The saturation field of the spin-(½, 2, 2) Heisenberg diamond chain

Each cell n ∈ ℤ has spins aₙ, bₙ and cₙ of lengths ½, 2 and 2 (ħ = 1), and

H = H₀ − h Sᶻ_total, with H₀ = Σₙ [aₙ·bₙ + aₙ·cₙ + bₙ·aₙ₊₁ + cₙ·aₙ₊₁ + 2 bₙ·cₙ].

Bracket h_sat, the least h at which the polarized state is a ground state.

Upper bounds are rounded up, after adding a tiny safety margin.

The polarized state has ⟨H₀⟩ = 4 × 1 + 2 × 4 = 12 per cell. A magnon (one spin lowered by a step) of momentum k costs an eigenvalue of h + T, where the Hermitian matrix T has

T_aa = −8, T_bb = −5, T_cc = −5, T_ab = 1 + e^(−ik), T_ac = 1 + e^(−ik), T_bc = 4.

With u = cos k, det(h + T) = (h − 9)(h² − 9h − 4u + 4). The largest root in h is the same at every k (a flat band). Below it a magnon lowers the energy, so h_sat ≥ h₁ = 9.

For each spin let ν = s − Sᶻ and β = S⁺/√(2s). Then, summing the quadratic form over sites, H = const + β†(h + T)β + V, with

V = Σₙ [ν(aₙ)ν(bₙ) + ν(aₙ)ν(cₙ) + ν(bₙ)ν(aₙ₊₁) + ν(cₙ)ν(aₙ₊₁) + 2 ν(bₙ)ν(cₙ) + (h − 5) ν(bₙ)(ν(bₙ) − 1)/4 + (h − 5) ν(cₙ)(ν(cₙ) − 1)/4].

At h = 9, with |A|² = A†A, β†(h + T)β = Σₙ [(1/4) |a⁺ₙ + 2b⁺ₙ + 2c⁺ₙ + a⁺ₙ₊₁|² + (1/4) |a⁺ₙ − a⁺ₙ₊₁|²]. Every part is nonnegative at h₁, so h_sat = h₁ exactly.

For comparison, H is the sum of the translates of

K = a₁·b₁ + a₁·c₁ + b₁·a₂ + c₁·a₂ + 2 b₁·c₁ − h[(1/2) (aᶻ₁ + aᶻ₂) + bᶻ₁ + cᶻ₁],

whose polarized state lies below all its states with 1, 2, 3 and 4 magnons beyond h ≈ 9.00000, 8.484, 7.718 and 6.789 respectively (no larger number needs more than the highest of these), so h_sat ≤ 9.00001.

With coupling g on bₙ·cₙ, the cluster a₁…c₂ confirms each h₁ as h_sat to 0.00001:

g | h₁ | reached at
−2 | 9 | k = 0
0.5 | 9 | k = 0
1 | 9 | k = 0
3 | 13 | every k
4 | 17 | every k
6 | 25 | every k